A donor in a parabolic wire

The confinement has ω_x = 0.1 and ω_y = 0.5. In effective atomic units and without spin, H = ½p² + 0.005x² + 0.125y² − 1/r. Enclose E, the lowest level with even parity under x → −x, even parity under y → −y and odd parity under z → −z, in the 3D continuum.

Bounds, including intermediate ones, are rounded outwards (lower ones down, upper ones up). Gaps and percentages come from the printed numbers.

Expanded, H = H₀ − 1/r with H₀ = ½p² + 0.005x² + 0.125y². Its normal modes have Ω = 0.1 along x; Ω = 0.5 along y, and motion along z is free. So its spectrum in the sector starts at E₀ = 0.3.

Dropping the harmonic terms leaves the Coulomb level n = 2, so E ≥ −1/8. Giving 0.34p² to the attraction puts its level n = 2 at −0.125/0.68. Then H₀ − 0.34p² starts at 0.3·√0.32 ≥ 0.1697. Together, E ≥ −0.0142. From above, the trial function r e^(−λr) with nℓ, abs(m) = 2p, 0 has ⟨H⟩ = 0.5λ² − 0.5λ + 0.195/λ², and λ = 0.95 gives E ≤ 0.1924.

To prove E ≥ ε, show that H − ε has no negative eigenvalue. For a share t of the kinetic energy, write H − ε = [t(p² + λ²)/2 − 1/r] + W. The bracket is diagonal in the Sturmians, which are Coulomb functions with the common exponent λ and ⟨1/r⟩ = 1. Its entries are tλn − 1, with n = radial nodes + ℓ + 1, so only the first few are negative. If W ≥ 0, then W ≥ WP(PWP)⁻¹PW for any projector P (Aronszajn), and with P on a few Sturmians that leaves a finite matrix. For one function φ, with w = ⟨s, Wφ⟩ on each Sturmian s, the determinant changes sign, so that one negative eigenvalue is lifted, if ⟨φ, Wφ⟩ + Σw²/(tλn − 1) < 0. Sturmians left out of a table have w = 0.

Take t = 0.36, λ = 1.1 and ε = 0.022. Then H₀ − 0.18p² starts at 0.3·√0.64 ≥ 0.24000. That is at least ε + tλ²/2 = 0.2398, so W ≥ 0. For the single Sturmian φ with nℓ, abs(m) = 2p, 0,
  Wφ = [1.408/r − 0.627 + 0.005x² + 0.125y²]φ.
The table has each operator's element between s and φ at λ = 1. By scaling, w is their sum with the weights −0.627/1.1 = −0.57, 0.005/1.1³ ≈ 0.0037566 and 0.125/1.1³ ≈ 0.093914, plus 1.408 for s = φ.
s (nℓ, abs(m)) | overlap | x² | y² | w | tλn − 1 | w²/(tλn − 1)
2p, 0 | 2 | 3 | 3 | 0.5610 | −0.208 | −1.513
3p, 0 | −1 | −9/2 | −9/2 | 0.1305 | 0.188 | 0.09059
4p, 0 | 0 | 9√10/10 | 9√10/10 | 0.2780 | 0.584 | 0.1323
4f, 2 | 0 | 2√6 | −2√6 | −0.4417 | 0.584 | 0.3341
4f, 0 | 0 | −6√10/5 | −6√10/5 | −0.3706 | 0.584 | 0.2352
5p, 0 | 0 | −3√5/10 | −3√5/10 | −0.06552 | 0.98 | 0.0044
5f, 2 | 0 | −√3 | √3 | 0.1562 | 0.98 | 0.02490
5f, 0 | 0 | 3√5/5 | 3√5/5 | 0.1310 | 0.98 | 0.01751
The last column and ⟨φ, Wφ⟩ = 0.5610 add up to −0.11 < 0. That lifts the bracket's only negative entry, so E ≥ 0.022.

Now P takes all Sturmians with n ≤ N. The upper bound is Rayleigh–Ritz's in the same shells, with its own λ, and both are checked in interval arithmetic.
N | functions | λ | t | lower | upper | gap/binding | seconds, given λ
2 | 1 | 1.1 | 0.36 | 0.022 | 0.20 | 0.82 | 0.01
3 | 2 | 0.85 | 0.48 | 0.042 | 0.173 | 0.60 | 0.01
4 | 5 | 1.2 | 0.275 | 0.056 | 0.106 | 0.23 | 0.01
6 | 14 | 1.5 | 0.178 | 0.070 | 0.0885 | 0.085 | 0.02
8 | 30 | 1.5 | 0.17 | 0.0783 | 0.0841 | 0.027 | 0.01
11 | 70 | 1.5 | 0.17 | 0.0812 | 0.08274 | 0.0071 | 0.02
15 | 168 | 1.5 | 0.169 | 0.08216 | 0.082326 | 7.6e-4 | 0.2
21 | 440 | 2 | 0.1 | 0.0822804 | 0.0822884 | 3.7e-5 | 0.4
The binding energy obeys 0.2177116 ≤ E₀ − E ≤ 0.2177196, and relative gaps use its lower end. The earlier lower bounds fall short of the best upper one by 95.2% (free atom), 44% (shared kinetic energy) and 28% (one-function projection).

Keeping only the lowest angular momenta, at N = 15 and the same λ, with t searched afresh:
max ℓ | its weight in ψ at N = 21 (uncertified) | lower | upper
1 | 0.8637 | 0.024 | 0.169
3 | 0.1127 | 0.060 | 0.103
5 | 0.0190 | 0.0745 | 0.0877
7 | 0.0036 | 0.0794 | 0.0838
9 | 7.6e-4 | 0.08138 | 0.08272

The best Ritz function's moments (uncertified), with the first trial's in brackets, are ⟨1/r⟩ ≈ 0.351 (0.475), ⟨x²⟩ ≈ 2.72 (1.66), ⟨y²⟩ ≈ 0.923 (1.66) and ⟨z²⟩ ≈ 10.9 (4.99).

Other levels, bounded the same way:
sector | level | lower | upper | level − E ≥ | ≤
even in x, even in y, even in z | 1 | −0.40742 | −0.40741 | −0.48971 | −0.48969
odd in x, even in y, even in z | 1 | 0.11163 | 0.11164 | 0.02934 | 0.02936
odd in x, even in y, odd in z | 1 | 0.25542 | 0.25589 | 0.17313 | 0.17361

Varying a factor on the confining frequencies:
factor | E₀ | binding at least | at most
0.3 | 0.09 | 0.17441 | 0.17442
0.7 | 0.21 | 0.20332 | 0.20333
1 | 0.3 | 0.21771 | 0.21772
1.4 | 0.42 | 0.23238 | 0.23250